Local energies of the spin-1 compass J₁–J₂ chain with single-ion anisotropy

Each site n ∈ ℤ has a spin Sₙ of length 1 (ħ = 1), and

H = Σₙ [SˣₙSˣₙ₊₁ + SᶻₙSᶻₙ₊₂ − 0.25 (Sᶻₙ)²].

Bound the ground-state energy per site, e, by Barta's inequality with Jastrow functions.

Bounds are rounded outwards (lower ones down, upper ones and ⟨H⟩ up), but values after ≈ are rounded to the nearest. Gaps come from the printed bounds.

Turning S₁, S₃, … by π about z leaves no positive off-diagonal element. The ground state is then nonnegative, so for any ψ > 0, e is an average of the local energy Hψ/ψ per site over configurations, and at least its minimum. For spins of length s and z component m, put ψ = φ Π √binomial(2s, s + m). A step from m to m ± 1 then contributes s ∓ m in place of a square root. In patterns, +, 0 and − are m = 1, 0 and −1.

For φ = 1 the local energy is −0.25 on the repeated pattern +, −1 on 0, −0.625 on +0, −5/6 on ++0, −1.6875 on ++0−, −2.25 on ++−− and −1.625 on +0−0, and a search of all patterns finds nothing lower than −2.25.

For φ = Πₙ u^((Sᶻₙ)²), lowering Sᶻₙ and lowering Sᶻₙ₊₁ multiplies φ by u^(−2Sᶻₙ − 2Sᶻₙ₊₁ + 2); lowering Sᶻₙ and raising Sᶻₙ₊₁, by u^(−2Sᶻₙ + 2Sᶻₙ₊₁ + 2) (with the values before the move).

pattern | local energy | at u = 4/3
+ | 0.75 − u⁻² | 0.1875
0 | −u² | −1.7778
+0 | −0.625 | −0.6250
++0 | −0.5 − (1/3)u⁻² | −0.6875
++−− | −1.25 − u⁻² | −1.8125
+0−0 | −1.625 | −1.6250

Each piece of the local energy depends on at most three consecutive spins, so a configuration is a path through overlapping words, and the lowest is a cycle. The table shows a few, including the lowest from a search of them all, the pattern ++−−, so e ≥ −1.8125.

For φ = Πₙ u^((Sᶻₙ)²) v^(SᶻₙSᶻₙ₊₂), lowering Sᶻₙ and lowering Sᶻₙ₊₁ multiplies φ by u^(−2Sᶻₙ − 2Sᶻₙ₊₁ + 2) v^(−Sᶻₙ₋₂ − Sᶻₙ₋₁ − Sᶻₙ₊₂ − Sᶻₙ₊₃); lowering Sᶻₙ and raising Sᶻₙ₊₁, by u^(−2Sᶻₙ + 2Sᶻₙ₊₁ + 2) v^(−Sᶻₙ₋₂ + Sᶻₙ₋₁ − Sᶻₙ₊₂ + Sᶻₙ₊₃).

pattern | local energy | at u = 6/5, v = 3/4
+ | 0.75 − u⁻²v⁻⁴ | −1.4448
0 | −u² | −1.4400
+0 | 0.375 − v⁻² | −1.4028
++0 | 1/6 − (1/3)(u⁻²v⁻² + v⁻³ + v) | −1.2850
++−− | −1.25 − u⁻²v⁴ | −1.4697

With words of six spins, the search finds no cycle below the pattern ++−−, so e ≥ −1505/1024 ≈ −1.4697.

For φ = Πₙ u^((Sᶻₙ)²) v^(SᶻₙSᶻₙ₊₂) w^(SᶻₙSᶻₙ₊₄), lowering Sᶻₙ and lowering Sᶻₙ₊₁ multiplies φ by u^(−2Sᶻₙ − 2Sᶻₙ₊₁ + 2) v^(−Sᶻₙ₋₂ − Sᶻₙ₋₁ − Sᶻₙ₊₂ − Sᶻₙ₊₃) w^(−Sᶻₙ₋₄ − Sᶻₙ₋₃ − Sᶻₙ₊₄ − Sᶻₙ₊₅); lowering Sᶻₙ and raising Sᶻₙ₊₁, by u^(−2Sᶻₙ + 2Sᶻₙ₊₁ + 2) v^(−Sᶻₙ₋₂ + Sᶻₙ₋₁ − Sᶻₙ₊₂ + Sᶻₙ₊₃) w^(−Sᶻₙ₋₄ + Sᶻₙ₋₃ − Sᶻₙ₊₄ + Sᶻₙ₊₅).

pattern | local energy | at u = 13/11, v = 11/15, w = 12/11
+ | 0.75 − u⁻²v⁻⁴w⁻⁴ | −0.9980
0 | −u² | −1.3967
+0 | 0.375 − v⁻²w⁻² | −1.1875
++0 | 1/6 − (1/3)(u⁻²v⁻²w⁻² + v⁻³w⁻³ + vw) | −1.1239
++−− | −1.25 − u⁻²v⁴w⁻⁴ | −1.3962
+000 | −0.0625 − 0.5w⁻² − 0.25(u²v⁻² + u²v²) | −1.3197

With words of ten spins, the search finds no cycle below the pattern 0, so e ≥ −1.3967.

A matrix-product state of bond dimension 32 gives e ≤ −1.315. Each row below optimizes one factor for every product of z components of its type and of even degree. The factors printed above were simplified, so a row of the same type can do better. A gap is the distance to −1.315 as a fraction of that bound's depth below the infinite-temperature energy of −1/6.

products | factors | e ≥ | gap | some lowest patterns | ⟨H⟩ in ψ | time
one site | 1 | −1.805 | 43% | 0, ++−− | −1.078 | 0.01 s
pairs, distance ≤ 1 | 2 | −1.805 | 43% | 0, ++−− | −1.078 | 0.01 s
pairs, distance ≤ 2 | 3 | −1.462 | 13% | +, 0, +− | −1.212 | 0.02 s
pairs, distance ≤ 3 | 4 | −1.462 | 13% | +, 0, +− | −1.212 | 0.05 s
pairs, distance ≤ 4 | 5 | −1.3961 | 7.1% | 0, ++−−, ++0+0+−−0−0− | not computed | 0.7 s
degree ≤ 4, distance ≤ 2 | 8 | −1.410 | 8.3% | +, +0, +− | −1.207 | 0.03 s
degree ≤ 4, distance ≤ 3 | 17 | −1.372 | 5.0% | 0, +0, 0− | −1.222 | 0.1 s

So local energies and that state give −1.372 ≤ e ≤ −1.315. The lower bound comes from the optimized factors of the row “degree ≤ 4, distance ≤ 3”, by a separate certificate that is not printed. For comparison, locally translation-invariant density matrices on four spins give e ≥ −1.384 (0.04 s), a gap of 0.069, which is 1.2 times wider than the 0.057 of local energies.